Raising a lower bound with dressed operators: 2 electrons in 6 orbitals of ClNa₂⁻ as a straight Na–Cl–Na chain with spacing 2.80 Å

ClNa₂⁻, as a straight Na–Cl–Na chain with spacing 2.80 Å. It lies along z. We keep 2 electrons in 6 delocalized RHF/def2-SVP orbitals, named by their main parts, and freeze the other 38. Filled in the mean field: 1 = s(Na1) + s(Na3). Empty: 2 = [s(Na1) − s(Na3)] − pz(Na3), 3 = px(Na1) − px(Na3), 4 = py(Na3), 5 = px(Na1) + px(Na3), 6 = [s(Na1) − s(Na3)] + pz(Na3).

Let a_p and b_p remove an up and a down electron from orbital p, and E_pq = a_p†a_q + b_p†b_q. Then H = Σ h_pq E_pq + ½ Σ (pq|rs) (E_pq E_rs − δ_qr E_ps) is defined by these rounded integrals, with h_pq = h_qp and (pq|rs) = (qp|rs) = (rs|pq). Any others are set to zero. That can drop small repulsion integrals, apart from their mean field, which we add to h. With that and the rounding, this H is only a model of the active space. Energies are in millihartree.
h11 = −128, h22 = −90, h33 = −34, h44 = −31, h55 = −28, h66 = 47, h16 = −2, h26 = −5
(11|11) = 128, (11|22) = 135, (11|33) = 131, (11|44) = 131, (11|55) = 130, (11|66) = 134, (22|22) = 152, (22|33) = 139, (22|44) = 145, (22|55) = 138, (22|66) = 148, (33|33) = 148, (33|44) = 134, (33|55) = 148, (33|66) = 145, (44|44) = 209, (44|55) = 135, (44|66) = 182, (55|55) = 149, (55|66) = 149, (66|66) = 206
(12|12) = 55, (13|13) = 19, (14|14) = 20, (15|15) = 22, (16|16) = 14, (23|23) = 21, (24|24) = 17, (25|25) = 17, (26|26) = 16, (34|34) = 7, (35|35) = 61, (36|36) = 11, (45|45) = 6, (46|46) = 19, (56|56) = 11
(11|16) = 2, (11|26) = 3, (22|12) = −13, (22|16) = 5, (22|35) = −7, (33|12) = 2, (33|16) = −4, (33|26) = 9, (44|12) = −48, (44|16) = −16, (44|26) = −6, (44|35) = −48, (55|12) = 3, (55|16) = −5, (55|26) = 10, (66|12) = −27, (66|16) = −19, (66|26) = 3, (66|35) = −35
(12|16) = 2, (12|26) = 22, (12|35) = 50, (13|25) = 17, (13|56) = 8, (14|24) = −18, (14|46) = −11, (15|23) = 20, (15|25) = 2, (15|36) = 10, (15|56) = −4, (16|26) = −5, (16|35) = 11, (23|25) = 2, (23|36) = 8, (24|46) = 6, (25|36) = 2, (25|56) = 5, (26|35) = 16, (34|45) = −6, (36|56) = −8

E₀ is the lowest energy of this finite-basis H for 2 electrons with total spin 0. ⟨H⟩ is linear in the moments γ_pq = ⟨E_pq⟩ and Γ(pq|rs) = ⟨E_pq E_rs⟩ − δ_qr γ_ps, the spin-free one- and two-electron reduced density matrices (RDMs). As H is real, we can take the state to be real, with γ_pq = γ_qp and Γ(pq|rs) = Γ(rs|pq) = Γ(qp|sr). Minimizing ⟨H⟩ over all values of the moments that meet a chosen set of necessary conditions is a semidefinite program, and gives a lower bound (the variational 2-RDM method, or bootstrap).

Our operators are the excitations E_pq, the triplet excitations M_pq = √6 b_p†a_q, the singlet pairs S_pq = b_q a_p + b_p a_q, the triplet pairs T_pq = √6 a_q a_p, the hole pairs S† and T†, and c_p = √2 a_p and c†. The square roots only clear fractions. Averaging a state over all directions of its spin leaves γ and Γ unchanged, so we always do so, for trial states too. Then γ and Γ determine the averages of our operators' products. Normal ordering gives
⟨S_pq†S_rs⟩ = Γ(pr|qs) + Γ(ps|qr)
⟨T_pq†T_rs⟩ = Γ(pr|qs) − Γ(ps|qr)

The N-representability conditions that we impose are:
- Sum rules, two for the number of electrons and one for the total spin: Σ γ_pp = 2, Σ_r Γ(pq|rr) = γ_pq and Σ_r Γ(pr|rq) = γ_pq.
- Box bounds: 0 ≤ γ_pp ≤ 2, 0 ≤ Γ(pp|qq) ≤ 4, and any other γ is within ±1 and Γ within ±2.
- ⟨A†A⟩ ≥ 0 for each single operator A above.
- The square O†O has ⟨O†O⟩ ≥ 0 for every real combination O of the operators in a chosen basis, so that their moment matrix ⟨A†B⟩ is positive semidefinite. It has a block for each type of operator, and the constant 1 counts as type E. Complete blocks give the P (S, T), Q (S†, T†) and G (E, M) conditions. With only two electrons, P alone would already be exact.

This H is small enough to diagonalize, so we do that first. To make a trial state, we take the main kets of the exact lowest state, and optimize and round their amplitudes. This trial state, which we don't normalize, gives an upper bound. In its kets, pq creates the singlet pair a_p†b_q† + a_q†b_p†, and pp creates a_p†b_p†.
ψ = 20|11⟩ − 9|22⟩ − |12⟩ + |16⟩ − |44⟩ − |55⟩
Its energy is U ≈ −154.559, and its correlation energy, counted from its first ket, is 27. The orbitals hold 1.65, 0.34, 0.00, 0.00, 0.00 and 0.00 electrons, each rounded separately. By the gap we mean U minus the lower bound, and by a gain or loss a rise or fall of the lower bound. We also solve with complete blocks beforehand, and use that bound and E₀ to judge our progress and decide when to stop.

We start with these operators in the basis:
Complete blocks: E, M, S†, T†
The bound is then −167.56.

The solver's cost grows with the size of the moment matrix, so here we add dressed operators: fixed combinations of up to 4 terms, each of which takes only one row. To find candidates, we take the matrix that each block would have if it were complete, as 1 − θ times its value at the minimizer plus θ times its value in ψ. We search it for small submatrices with a negative eigenvalue, and round the lowest eigenvectors of the most promising. There are three ways to use each: imposing only its own square, adding it to the basis as one operator, so that it can mix with the others in its block, and adding each of its terms separately. Each way includes the one before. At each step we try each candidate as one operator, and keep the one that gains most. Afterwards we compare the three ways for the winner and a random sample of the others. Choices are made before rounding, and ties or very near ties are broken arbitrarily. Gains, losses and computed bounds follow from the rounded gaps, so a very small gain or loss shows as zero. Moments, matrix entries, weights and other diagnostics are each rounded from unrounded values, so they can disagree in the last digits, or show as zero when small. Numbers are computed in floating point unless they are called proved. Proved bounds are rounded outwards, and the windows between them come from the printed numbers, as do percentages. By the minimizer we mean the optimal moments, taken near their analytic centre if they aren't unique.

The dual solution is a certificate: it writes ⟨H⟩ as the bound plus nonnegative terms, such as weighted squares. A term's slack is its value in ψ, so the slacks add up to the gap and show where the bound, or ψ, falls short. In a tight certificate, an operator's square can therefore have a large weight only if the operator nearly annihilates ψ. A certificate's split into squares isn't unique, so squares that we quote in different places can come from different splits. If a square averages to −v at the minimizer, forcing it up to zero should raise the bound by about kv²/2, where k is its stiffness. A new operator often gains more than that, since it allows other squares too. One extra solve gives the stiffness of every square: 1/k = gᵀ(∇²Φ)⁻¹g, where g is the gradient of that average with respect to the independent moments, and Φ = −μ Σ log det is the interior-point solver's barrier, summed over the blocks and scalar inequalities, at the central path's point with μ = gap/200.

Step 1. The gap is 13.00. We try 8 candidates, and show 4.
Slack in each block or other part of the certificate, leaving out any that rounds to zero: E 8.5, M 4.5.
The off-diagonal moments that lower the minimizer's energy most, relative to ψ, are Γ(13|13) = −0.24 (0.00 in ψ; coefficient 19 in ⟨H⟩, counting every term with this moment), Γ(12|35) = −0.04 (0.00 in ψ; coefficient 100 in ⟨H⟩), Γ(12|53) = −0.04 (0.00 in ψ; coefficient 100 in ⟨H⟩) and Γ(15|15) = −0.23 (−0.08 in ψ; coefficient 22 in ⟨H⟩).
The minimizer has Γ(15|15) = −0.23 (−0.08 in ψ; coefficient 22 in ⟨H⟩), Γ(11|11) = 1.40 and Γ(55|55) = 0. For O = S55 + 0.2 S11,
⟨O†O⟩ = 2Γ(55|55) + 0.08Γ(11|11) + 0.8Γ(15|15) = 0.000 + 0.112 − 0.184 = −0.072, against 0.074 in ψ.
θ | O | ⟨O†O⟩ | in ψ | k | kv²/2 | gain from its square | as one operator | as separate terms
0 | S22 + 0.9 S33 + 0.9 S55 + 0.6 S11 | −1.9 | 0.04 | 2.3 | 4.2 | 4.55 | 4.55 | 4.60
0 | S55 + 0.8 S22 + 0.5 S11 | −0.79 | 0.027 | 8.2 | 2.6 | 1.72 | 1.72 | 1.73
0 | S55 + 0.2 S11 | −0.072 | 0.074 | 140 | 0.36 | 0.07 | 0.07 | 0.09
0 | T13 − T15 | −0.13 | 0 | 25 | 0.21 | 0.39 | 0.39 | 0.39
We keep S22 + 0.9 S33 + 0.9 S55 + 0.6 S11. To see why S22 and S11 go together, note that S22|22⟩ = S11|11⟩. These kets have amplitudes −9 and 20 in ψ, so they cancel in S22 + 0.45 S11. Its square averages to 0 in ψ, against 0.67 for S22 alone.

Step 2. The gap is 8.45. We try 7 candidates, and show 5.
Slack by part: E 5.1, M 3.2, S 0.2.
Terms with most slack, taking at most one from each block: the square of E14 − 0.57 E24 − 0.4 E46 − 0.21 E42 + … with weight 40 has 1.5; the square of M14 − 0.68 M24 − 0.37 M46 + 0.29 M42 + … with weight 6.1 has 1.2.
Off the diagonal, the energy is lowered most by Γ(15|23) = −0.10 (0.00 in ψ; coefficient 40 in ⟨H⟩), Γ(13|25) = −0.11 (0.00 in ψ; coefficient 34 in ⟨H⟩) and Γ(12|44) = 0.028 (0.000 in ψ; coefficient −96 in ⟨H⟩).
The minimizer has Γ(11|26) = 0.030 (−0.004 in ψ; coefficient 6 in ⟨H⟩), Γ(12|61) = −0.018 (−0.004 in ψ; coefficient 4 in ⟨H⟩), Γ(11|22) = 0.01, Γ(11|66) = 0.00, Γ(12|21) = 0.01 and Γ(16|61) = 0.00. For O = T12 − T16,
⟨O†O⟩ = [Γ(11|22) − Γ(12|21)] + [Γ(11|66) − Γ(16|61)] − 2[Γ(11|26) − Γ(12|61)] = 0.000 + 0.000 − 0.096 = −0.096, against 0 in ψ.
θ | O | ⟨O†O⟩ | in ψ | k | kv²/2 | gain from its square | as one operator | as separate terms
0.7 | S35 + 0.9 S12 | −0.36 | 0.007 | 44 | 2.9 | 3.51 | 3.55 | 3.72
0 | S44 + 0.8 S22 + 0.5 S11 | −0.61 | 0.027 | 6.5 | 1.2 | 1.33 | 1.69 | 1.94
0 | S66 + 0.7 S22 + 0.4 S11 | −0.22 | 0.024 | 14 | 0.34 | 0.39 | 0.45 | 0.86
0 | S12 − S44 | −0.15 | 0 | 15 | 0.17 | 0.21 | 2.58 | 3.34
0 | T12 − T16 | −0.10 | 0 | 33 | 0.17 | 0.23 | 0.23 | 0.23
We keep S35 + 0.9 S12. Since S35 takes an electron from the nearly empty px(Na1) − px(Na3), it nearly annihilates ψ, and its square averages to about 0 there.

Step 3. The gap is 4.90. We try 7 candidates, and show 5.
Slack by part: E 2.64, M 1.89, S 0.37.
Terms with most slack: the square of E14 − 0.55 E24 − 0.37 E46 − 0.23 E42 + … with weight 43 has 1.6; the square of M14 − 0.62 M24 − 0.41 M46 + 0.31 M64 + … with weight 5.6 has 1.0; the square of S35 − 0.97 S22 + 0.9 S12 − 0.87 S33 + … with weight 5.2 has 0.37.
Off the diagonal, the energy is lowered most by Γ(12|44) = 0.024 (0.000 in ψ; coefficient −96 in ⟨H⟩), Γ(14|14) = −0.19 (−0.08 in ψ; coefficient 20 in ⟨H⟩), Γ(24|24) = −0.08 (0.04 in ψ; coefficient 17 in ⟨H⟩) and Γ(13|13) = −0.09 (0.00 in ψ; coefficient 19 in ⟨H⟩).
The minimizer has Γ(24|46) = 0.013 (0.000 in ψ; coefficient 12 in ⟨H⟩), Γ(26|44) = −0.011 (0.000 in ψ; coefficient −12 in ⟨H⟩), Γ(24|42) = 0.010 (0.000 in ψ; coefficient 17 in ⟨H⟩), Γ(22|44) = 0.010, Γ(44|66) = 0.001 and Γ(46|64) = 0.001. For O = T24 − T46,
⟨O†O⟩ = [Γ(22|44) − Γ(24|42)] + [Γ(44|66) − Γ(46|64)] − 2[Γ(24|46) − Γ(26|44)] = 0.000 + 0.000 − 0.048 = −0.048, against 0 in ψ.
θ | O | ⟨O†O⟩ | in ψ | k | kv²/2 | gain from its square | as one operator | as separate terms
0 | S22 + S44 + 0.5 S11 + 0.5 S66 | −0.88 | 0 | 7.2 | 2.8 | 2.51 | 3.54 | 4.16
0 | S44 + 0.9 S22 + 0.5 S11 | −0.63 | 0.007 | 10 | 2.0 | 1.60 | 2.38 | 3.17
0 | S44 − 0.9 S12 | −0.10 | <0.001 | 41 | 0.21 | 0.25 | 2.61 | 3.16
0 | T12 − T35 | −0.076 | 0 | 7.3 | 0.02 | 0.04 | 0.04 | 0.04
0 | T24 − T46 | −0.048 | 0 | 110 | 0.13 | 0.13 | 0.13 | 0.13
We keep S22 + S44 + 0.5 S11 + 0.5 S66. Since S66 takes an electron from the nearly empty orbital 6, it nearly annihilates ψ, and its square averages to about 0 there.

Step 4. The gap is 1.360. We try 6 candidates, and show 4.
Terms with most slack: the square of E53 + E12 − 0.98 E44 + 0.94 E35 + … with weight 23 has 0.30; the square of M13 − 0.86 M25 − 0.7 M15 + 0.61 M23 + … with weight 10 has 0.28; the square of S22 + 0.57 S44 + 0.54 S11 − 0.42 S35 + … with weight 14 has 0.18.
The minimizer has Γ(14|24) = 0.025 (0.004 in ψ; coefficient −36 in ⟨H⟩), Γ(11|22) = 0.00, Γ(12|21) = 0.00 and Γ(44|44) = 0.003. For O = S12 − S44,
⟨O†O⟩ = [Γ(11|22) + Γ(12|21)] + 2Γ(44|44) − 4Γ(14|24) = 0.000 + 0.006 − 0.100 = −0.094, against 0 in ψ.
θ | O | ⟨O†O⟩ | in ψ | k | kv²/2 | gain from its square | as one operator | as separate terms
0 | S12 − S44 | −0.094 | 0 | 38 | 0.17 | 0.223 | 0.278 | 0.318
0.7 | S12 − 0.8 S44 − 0.7 S33 | −0.13 | <0.001 | 22 | 0.19 | 0.238 | 0.316 | 0.379
0 | S12 − 0.9 S33 − 0.5 S55 | −0.10 | 0.002 | 32 | 0.16 | 0.166 | 0.481 | 0.639
0 | S12 − S33 | −0.080 | 0.0082 | 26 | 0.083 | 0.092 | 0.178 | 0.237
We keep S12 − 0.9 S33 − 0.5 S55.

Step 5. The gap is 0.879. We try 4 candidates.
Terms with most slack: the square of E12 − 0.89 E44 + 0.86 E35 + 0.84 E53 + … with weight 30 has 0.30; the square of M23 − 0.62 M15 − 0.25 M56 − 0.25 M25 + … with weight 11 has 0.19; the square of S22 + 0.75 S44 − 0.74 S12 + 0.61 S33 + … with weight 10 has 0.09.
The minimizer has Γ(12|53) = −0.004 (0.000 in ψ; coefficient 100 in ⟨H⟩) and Γ(13|52) = −0.0032 (0.0000 in ψ; coefficient 34 in ⟨H⟩). For A = S15 and B = S23,
⟨A†A⟩ = Γ(11|55) + Γ(15|51) = 0.001
⟨A†B⟩ = Γ(12|53) + Γ(13|52) = −0.0073, ⟨B†B⟩ = Γ(22|33) + Γ(23|32) = 0
So O = A + B has ⟨O†O⟩ = −0.014, against 0 in ψ.
θ | O | ⟨O†O⟩ | in ψ | k | kv²/2 | gain from its square | as one operator | as separate terms
0 | S55 + 0.8 S22 + 0.4 S11 | −0.054 | 0.0003 | 27 | 0.039 | 0.050 | 0.084 | 0.295
0 | S15 + S23 | −0.014 | 0 | 220 | 0.022 | 0.045 | 0.045 | 0.049
0 | T12 − T35 | −0.057 | 0 | 19 | 0.031 | 0.037 | 0.037 | 0.037
0 | T34 + T45 | −0.012 | 0 | 300 | 0.022 | 0.028 | 0.028 | 0.028
We keep S55 + 0.8 S22 + 0.4 S11.

Step 6. The gap is 0.795. We try 7 candidates, and show 5.
Slack by part: E 0.43, M 0.30, S 0.07.
The minimizer has Γ(35|44) = 0.005 (0.000 in ψ; coefficient −96 in ⟨H⟩) and Γ(34|45) = −0.0023 (0.0000 in ψ; coefficient −12 in ⟨H⟩). For A = T34 and B = T45,
⟨A†A⟩ = Γ(33|44) − Γ(34|43) = 0
⟨A†B⟩ = Γ(34|45) − Γ(35|44) = −0.0069, ⟨B†B⟩ = Γ(44|55) − Γ(45|54) = 0
So O = A + B has ⟨O†O⟩ = −0.014, against 0 in ψ.
θ | O | ⟨O†O⟩ | in ψ | k | kv²/2 | gain from its square | as one operator | as separate terms
0 | S12 + 0.9 S66 + 0.7 S55 + 0.1 S11 | −0.052 | 0.0007 | 33 | 0.045 | 0.067 | 0.128 | 0.271
0 | S12 + S66 + 0.1 S11 | −0.033 | 0.0082 | 44 | 0.024 | 0.028 | 0.105 | 0.271
0 | S12 + 0.9 S66 + 0.6 S55 − 0.2 S22 | −0.048 | 0.0003 | 34 | 0.039 | 0.054 | 0.131 | 0.271
0 | T12 − T35 | −0.052 | 0 | 18 | 0.024 | 0.035 | 0.035 | 0.035
0 | T34 + T45 | −0.014 | 0 | 290 | 0.028 | 0.045 | 0.045 | 0.045
We keep S12 + 0.9 S66 + 0.6 S55 − 0.2 S22. Note that S12|12⟩ = S22|22⟩. These kets have amplitudes −1 and −9 in ψ, so they cancel in S12 − 0.11 S22. Its square averages to 0.000001 in ψ, against 0.0082 for S12 alone.

Step 7. The gap is 0.664. We try 6 candidates, and show 4.
The minimizer has Γ(22|35) = −0.0034 (0.0000 in ψ; coefficient −14 in ⟨H⟩) and Γ(23|52) = 0.0014 (0.0000 in ψ; coefficient 4 in ⟨H⟩). For A = T23 and B = T25,
⟨A†A⟩ = Γ(22|33) − Γ(23|32) = 0
⟨A†B⟩ = Γ(22|35) − Γ(23|52) = −0.0048, ⟨B†B⟩ = Γ(22|55) − Γ(25|52) = 0
So O = A + B has ⟨O†O⟩ = −0.010, against 0 in ψ.
θ | O | ⟨O†O⟩ | in ψ | k | kv²/2 | gain from its square | as one operator | as separate terms
0 | S35 + S44 − 0.1 S22 | −0.013 | 0.0001 | 210 | 0.018 | 0.054 | 0.112 | 0.140
0 | S34 − S45 | −0.0072 | 0 | 810 | 0.021 | 0.051 | 0.051 | 0.051
0 | T12 − T35 | −0.062 | 0 | 18 | 0.035 | 0.042 | 0.042 | 0.042
0 | T23 + T25 | −0.010 | 0 | 470 | 0.024 | 0.047 | 0.047 | 0.047
We keep S35 + S44 − 0.1 S22. Note that S44|44⟩ = S22|22⟩. These kets have amplitudes −1 and −9 in ψ, so they cancel in S44 − 0.11 S22. Its square averages to 0.000001 in ψ, against 0.0082 for S44 alone.

With 7 dressed operators, the bound is −155.111 and the gap is 0.552. We stop here, because the gap meets our target of 0.557. We did try 5 more candidates, which would have gained up to 0.153, but we leave them out. The operators' squares alone would leave a gap of 2.463, and their separate terms (8 operators) would leave 0.524.
For comparison, a greedy search with up to 7 plain operators picks these, with the gap after each: S11, S22, S33 and S55 → 8.40; S44 → 6.51; S12 and S35 → 1.468.

Completing every block, which gives all of P, Q and G, would leave a gap of 0.236. Adding the T1 and T2 conditions as well, ⟨O†O + OO†⟩ ≥ 0 for every cubic O, would leave 0.236.

The sum-of-squares certificate for the conditions that we chose, rounded to rational numbers and verified in exact arithmetic, proves E₀ ≥ −155.111. These are some of its main squares:
weight | operator | slack
33 | E12 − 0.73 E44 + 0.67 E26 + 0.67 E35 + … | 0.17
18 | M26 + 0.5 M11 + 0.41 M22 + 0.13 M33 + … | 0.03
14 | M14 + 0.92 M24 + 0.11 M42 + 0.06 M46 + … | 0.001
13 | M55 + 0.93 M33 + 0.77 M66 − 0.51 M12 + … | 0.01
10 | M13 − 0.95 M25 − 0.66 M15 + 0.61 M23 + … | 0.12
7.4 | M11 + 0.91 M22 + 0.3 M12 − 0.26 M66 + … | 0.01
Note that M24|44⟩ = −M42|22⟩. These kets have amplitudes −1 and −9 in ψ, so they cancel in M24 + 0.11 M42. Its square averages to 0.00015 in ψ, against 0.012 for M24 alone.

With the trial state, we have proved −155.111 ≤ E₀ ≤ −154.558, a window of 0.553, or 2.0% of ψ's correlation energy. Our earlier diagonalization gave E₀ ≈ −154.794, so the lower bound is off by 0.317 and the upper by 0.236.